5 fermions (3 up, 2 down) with Coulomb and linear forces in 3D

In the 3D continuum (ħ = 1), 5 fermions (3 up, 2 down) have H = Σ pᵢ²/2 + Σ (−1/rᵢⱼ + rᵢⱼ), with 10 pairs. Bound the lowest energy E at zero total momentum.

Final and intermediate bounds are rounded outwards (lower ones down, upper ones up), with their coefficients rounded in the safe direction. Gaps come from the printed numbers.

1. Hall and Post's identity. At zero total momentum Σ pᵢ² = Σ (pᵢ − pⱼ)²/5, so H is 2/5 of a sum over pairs of h = −∇² − 5/(2r) + 5r/2. Total spin at least 1/2 makes at least 3·5·3/8 + 3/8 = 6 of the 10 pairs triplets on average, and those are odd in r. Odd levels lie higher, so that least number is the worst case.

2. A Coulomb envelope. Positive powers of r are convex in 1/r, so they lie above their tangents, and −∇² − g/r ≥ −g²/(2ℓ + 2)² at angular momentum ℓ.
Touching at r = 0.6, h ≥ −∇² + 3 − 3.4/r ≥ 3 − 3.4²/4 = 0.11 for even pairs.
Touching at r = 1.2, h ≥ −∇² + 6 − 6.1/r ≥ 6 − 6.1²/16 ≥ 3.674 for odd pairs.
So E ≥ 1.6·0.11 + 2.4·3.674 ≥ 8.99.

3. Local energies. If φu > 0 and Q = r(h − ε)(φu)/φ ≥ 0, then h ≥ ε at that angular momentum, by Barta's inequality. The polynomial u is the series solution of Q = 0, cut off and rounded down.
Even pairs are lowest at ℓ = 0.
ε = 0.44, φ = exp(−2.2r): Q = −ru″ − (2 − 4.4r)u′ + (1.9 − 5.28r + 2.5r²)u.
Then u = 1 + 0.95r gives Q ≥ 0.705r − 2.52r² + 2.37r³ ≥ 0, as 2.52² ≤ 4·0.705·2.37.
ε = 0.65, φ = exp(−2.8r): Q = −ru″ − (2 − 5.6r)u′ + (3.1 − 8.49r + 2.5r²)u.
Then u = 1 + 1.55r + 0.832r² gives Q ≥ 0.003r + 1.238r² − 3.189r³ + 2.08r⁴ ≥ 0, as 3.189² ≤ 4·1.238·2.08.
ε = 0.70, φ = exp(−3.2r): Q = −ru″ − (2 − 6.4r)u′ + (3.9 − 10.94r + 2.5r²)u.
Then u = 1 + 1.95r + 1.524r² + 0.5514r³ gives Q ≥ 0.001r + 0.001r² + 0.93978r³ − 2.2224r⁴ + 1.3785r⁵ ≥ 0, as 2.2224² ≤ 4·0.93978·1.3785.
Odd pairs are lowest at ℓ = 1.
ε = 3.9, φ = r·exp(−2r): Q = −ru″ − (4 − 4r)u′ + (5.5 − 7.9r + 2.5r²)u.
Then u = 1 + 1.37r gives Q ≥ 0.02 + 5.115r − 8.323r² + 3.425r³ ≥ 0, as 8.323² ≤ 4·5.115·3.425.
ε = 4.07, φ = r·exp(−2.5r): Q = −ru″ − (4 − 5r)u′ + (7.5 − 10.32r + 2.5r²)u.
Then u = 1 + 1.87r + 1.30r² gives Q ≥ 0.02 + 0.055r + 5.951r² − 8.741r³ + 3.25r⁴ ≥ 0, as 8.741² ≤ 4·5.951·3.25.
ε = 4.17, φ = r·exp(−2.9r): Q = −ru″ − (4 − 5.8r)u′ + (9.1 − 12.58r + 2.5r²)u.
Then u = 1 + 2.27r + 2.12r² + 0.990r³ gives Q ≥ 0.02 + 0.043r + 0.0074r² + 5.240r³ − 7.155r⁴ + 2.475r⁵ ≥ 0, as 7.155² ≤ 4·5.240·2.475.
The first polynomials give E ≥ 1.6·0.44 + 2.4·3.9 ≥ 10.06, and the last E ≥ 1.6·0.70 + 2.4·4.17 ≥ 11.12.

4. A trial state. Fill the unit oscillator's orbitals, labelled by Cartesian quanta: (0,0,0) (1,0,0) (0,1,0) for spin up; (0,0,0) (1,0,0) for spin down. The pair distribution follows from the form factors ⟨a|e^(ik·r)|b⟩, quoted without e^(−x/2), where x = k²/2. Each mode contributes the Laguerre polynomial Lₙ(y) on the diagonal, and the squared modulus (m!/n!)y^(n−m)[Lₘ^(n−m)(y)]² between m < n quanta, with y half the square of that component of k. The squared form factors between different orbitals average to x/3 for (0,0,0)(1,0,0), (0,0,0)(0,1,0); x²/15 for (1,0,0)(0,1,0).
Averaged over directions, the square of the diagonal form factors' sum is 25 − 10x + 19x²/15.
Exchange removes the sum of all squared moduli, 3 + 8x²/15 (spin up) and 2 + x²/5 (spin down).
Halving the rest, Σ⟨e^(ik·rᵢⱼ)⟩ = (10 − 5x + 4x²/15)e^(−x). By Fourier transformation, xʲe^(−x) adds to ⟨rˢ⟩ the Gaussian's value times (−s/2)(1 − s/2)…(j − 1 − s/2).
In Σ⟨1/rᵢⱼ⟩ the powers of x count as 1, 1/2, 3/4 times √(2/π), which gives (10 − 5/2 + 0.2)·√(2/π) ≥ 6.1437.
In Σ⟨rᵢⱼ⟩ the powers of x count as 1, −1/2, −1/4 times 2√(2/π), which gives (10 + 5/2 − 1/15)·2√(2/π) ≤ 19.841.
No particle can lose a quantum, so the centre of mass is in its ground state, and the relative motion has the oscillator energy 3 + 6 = 9, half of it kinetic.

5. The upper bound. Stretching that state by t gives ⟨H⟩ ≤ 9/(2t²) − 6.1437/t + 19.841t. At t = 0.64, E ≤ 14.09.

Result: 11.12 ≤ E ≤ 14.09. Relative to the trial state's kinetic energy, (9/2)/0.64² ≈ 11.0, the gaps are 46.4% (Coulomb envelope), 36.6% (first polynomial) and 27.0% (last polynomial). The pair's numerical solution, which guided each ε, would give 11.52 (uncertified).

Second case. 5 fermions (3 up, 2 down) have H = Σ pᵢ²/2 + Σ (−1/rᵢⱼ + 2rᵢⱼ), with 10 pairs.

1. Hall and Post's identity. At zero total momentum Σ pᵢ² = Σ (pᵢ − pⱼ)²/5, so H is 2/5 of a sum over pairs of h = −∇² − 5/(2r) + 5r. Total spin at least 1/2 makes at least 3·5·3/8 + 3/8 = 6 of the 10 pairs triplets on average, and those are odd in r.

2. A Coulomb envelope.
Touching at r = 0.5, h ≥ −∇² + 5 − 3.75/r ≥ 5 − 3.75²/4 ≥ 1.484 for even pairs.
Touching at r = 1, h ≥ −∇² + 10 − 7.5/r ≥ 10 − 7.5²/16 ≥ 6.484 for odd pairs.
So E ≥ 1.6·1.484 + 2.4·6.484 ≥ 17.93.

3. Local energies.
Even pairs are lowest at ℓ = 0.
ε = 2.1, φ = exp(−2.6r): Q = −ru″ − (2 − 5.2r)u′ + (2.7 − 8.86r + 5r²)u.
Then u = 1 + 1.35r gives Q ≥ 1.805r − 6.961r² + 6.75r³ ≥ 0, as 6.961² ≤ 4·1.805·6.75.
ε = 2.39, φ = exp(−3.4r): Q = −ru″ − (2 − 6.8r)u′ + (4.3 − 13.95r + 5r²)u.
Then u = 1 + 2.15r + 1.652r² gives Q ≥ 0.003r + 4.5783r² − 12.296r³ + 8.26r⁴ ≥ 0, as 12.296² ≤ 4·4.5783·8.26.
ε = 2.49, φ = exp(−3.9r): Q = −ru″ − (2 − 7.8r)u′ + (5.3 − 17.7r + 5r²)u.
Then u = 1 + 2.65r + 2.835r² + 1.445r³ gives Q ≥ 0.005r + 0.0065r² + 4.542r³ − 11.402r⁴ + 7.225r⁵ ≥ 0, as 11.402² ≤ 4·4.542·7.225.
Odd pairs are lowest at ℓ = 1.
ε = 6.7, φ = r·exp(−2.4r): Q = −ru″ − (4 − 4.8r)u′ + (7.1 − 12.46r + 5r²)u.
Then u = 1 + 1.7r gives Q ≥ 0.3 + 7.77r − 16.2r² + 8.5r³ ≥ 0, as 16.2² ≤ 4·7.77·8.5.
ε = 7.1, φ = r·exp(−3r): Q = −ru″ − (4 − 6r)u′ + (9.5 − 16.1r + 5r²)u.
Then u = 1 + 2.37r + 2.06r² gives Q ≥ 0.02 + 0.035r + 11.13r² − 21.32r³ + 10.3r⁴ ≥ 0, as 21.32² ≤ 4·11.13·10.3.
ε = 7.25, φ = r·exp(−3.5r): Q = −ru″ − (4 − 7r)u′ + (11.5 − 19.5r + 5r²)u.
Then u = 1 + 2.87r + 3.35r² + 1.91r³ gives Q ≥ 0.02 + 0.095r + 0.08r² + 11.1r³ − 20.50r⁴ + 9.55r⁵ ≥ 0, as 20.50² ≤ 4·11.1·9.55.
The first polynomials give E ≥ 1.6·2.1 + 2.4·6.7 = 19.44, and the last E ≥ 1.6·2.49 + 2.4·7.25 ≥ 21.38.

4. A trial state. As in the last case.

5. The upper bound. Stretching that state by t gives ⟨H⟩ ≤ 9/(2t²) − 6.1437/t + 39.682t. At t = 0.53, E ≤ 25.46.

Result: 21.38 ≤ E ≤ 25.46. Relative to the trial state's kinetic energy, (9/2)/0.53² ≈ 16.0, the gaps are 47.1% (Coulomb envelope), 37.6% (first polynomial) and 25.5% (last polynomial). The pair's numerical solution would give 22.09 (uncertified).